Free energy of the Ising antiferromagnet in a field on a two-dimensional net with coordination 5

The infinite net has sites A and B in each cell (x,y). The bonds are A–A(0,1), A–B, A–B(−1,0), A–B(0,−1), B–B(1,0) and their translates, where a bare letter means cell 0. Each site has a spin + or −, and δᵢⱼ is 1 for equal spins and 0 otherwise, while uᵢ is 1 for + and 0 for −. The Boltzmann weight has a factor (2/3)^δᵢⱼ for each bond and (3/2)^uᵢ for each site. Up to a shift of the energy's zero, that is H = −ΣJσᵢσⱼ − hΣσᵢ with βJ = −0.203 and βh = 0.203. Z sums these weights on a box of N sites with free boundaries. Bound p = lim (ln Z)/N, which is −βf per site.

Bounds are rounded outwards (lower ones down, upper ones up). Gaps and percentages come from the printed numbers.

Give the states +, − independent probabilities (5/9, 4/9) on every site. By Gibbs–Bogoliubov, p is at least any state's entropy plus its mean log weight, here 0.6870 + (205/162) ln(2/3) + (5/9) ln(3/2), so p ≥ 0.3991.

Order the sites by y, then x, then letter, and write the weight as a product of one factor W per site, which depends on that site and on a few earlier ones, its shield. Summing over the last site turns its W into a number R(shield), and so on backwards, so each site multiplies Z by between min R and max R. Moving a positive factor from some sites in one W to their translates in another leaves p unchanged, and can make R more even. Each site is numbered 0, and its shield 1, 2, … is the first k of its list, but always includes those before the semicolon, with which it interacts.
A: B(−1,0), B(0,−1), A(0,−1); A(1,−1), B(1,−1), A(−1,0), A(2,−1), B(2,−1), A(−2,0), B(−2,0), A(3,−1)
B: A, B(−1,0); A(1,−1), B(1,−1), A(2,−1), B(2,−1), A(3,−1), B(3,−1), A(−1,0), A(4,−1), B(4,−1)

With nothing moved, only the sites that interact with site 0 matter.
A: W = (2/3)^(−u₀ + δ₀₁ + δ₀₂ + δ₀₃), so R(++−) = R(+−+) = R(−++) = 2×2/3 = 4/3, R(−−−) = 3/2 + 8/27 = 97/54, and otherwise R = 13/9.
B: W = (2/3)^(−u₀ + δ₀₁ + δ₀₂), so R(++) = R(+−) = R(−+) = 2/3 + 1 = 5/3, R(−−) = 3/2 + 4/9 = 35/18.
Hence 4/3 × 5/3 ≤ e^(2p) ≤ 97/54 × 35/18, and 0.399 ≤ p ≤ 0.626.

At k = 2, move factors from 2,3 of A to 0,1 of B; 1,2 of B to 0,1 of A; 3 of A to 0 of A; 1 of A to 0 of B; 1 of B to 0 of A and 2 of B to 0 of B.
A: W = (2/3)^(−u₀ + δ₀₁ + δ₀₂ + δ₀₃) · (14/15)^(−δ₀₁ + δ₂₃) · (10/11)^(u₀ − u₃) · (26/25)^u₁ · (19/20)^u₀, so R(+++) = 0.439 + 1.068 = 1.507, R(++−) = 1.335, R(+−+) = 1.468, R(+−−) = 1.330, R(−++) = 0.591 + 0.733 = 1.324, R(−+−) = 1.340, R(−−+) = 1.474, R(−−−) = 1.505.
B: W = (2/3)^(−u₀ + δ₀₁ + δ₀₂) · (15/14)^(δ₀₁ − δ₁₂) · (25/26)^u₀ · (20/19)^u₁ · (16/17)^(u₀ − u₂), so R(++) = 0.675 + 1.044 = 1.719, R(+−) = 1.02065 + 0.70175 ≈ 1.722, R(−+) = 0.9615 + 0.7589 ≈ 1.720, R(−−) = 1.267 + 0.444 = 1.711.
Hence, rounding outwards, 1.324 × 1.711 ≤ e^(2p) ≤ 1.507 × 1.723, and 0.408 ≤ p ≤ 0.478.

Next, arbitrary moved factors are optimized for each side separately, the lower one by a local search. The upper bound is then the Markov entropy decomposition, which replaces the entropy per site by that of a site given its shield. Gaps are relative to Δ = p − 0.3890, the gain over uniformly random states, which is 0.0531 at the midpoint of the best bounds.
k | shield states | p ≥ | p ≤ | gap/Δ | time
2 | 12 | 0.427 | 0.457 | 56% | 0.1 s
3 | 16 | 0.427 | 0.457 | 56% | 0.2 s
4 | 32 | 0.4372 | 0.4461 | 17% | 0.2 s
5 | 64 | 0.4394 | 0.4448 | 10% | 0.2 s
7 | 256 | 0.4414 | 0.4428 | 2.6% | 0.3 s
9 | 1,024 | 0.44193 | 0.44225 | 0.60% | 2 s
11 | 4,096 | 0.44198 | 0.44220 | 0.41% | 43 s

Adding A(1,−1) for A and B(1,−1) for B at k = 4 divides the gap by 3.4, while adding A(1,−1) for B at k = 3 doesn't change it to the digits shown. The Bethe approximation, 0.4492, lies 13% of Δ above the best upper bound. At k = 7, the upper bound is 0.626 with nothing moved, 0.5237 with one-site factors, 0.4436 with pairs and 0.4428 with triples, as with all factors.

The local distribution that attains the k = 11 upper bound has, uncertified, ⟨δᵢⱼ⟩ = 0.426 and ⟨uᵢ⟩ = 0.546, against 0.506 and 0.556 in the product state. With the weight (3/2)^(uᵢ) changed to w^(uᵢ), the bounds on p are these.
w | product state ≥ | k = 7 ≥ | k = 7 ≤
8/7 | 0.254 | 0.2970 | 0.2984
5/4 | 0.300 | 0.3437 | 0.3451
4/3 | 0.335 | 0.3778 | 0.3792
3/2 | 0.399 | 0.4414 | 0.4428
5/3 | 0.457 | 0.4996 | 0.5009
2 | 0.562 | 0.6033 | 0.6046
3 | 0.810 | 0.84754 | 0.84852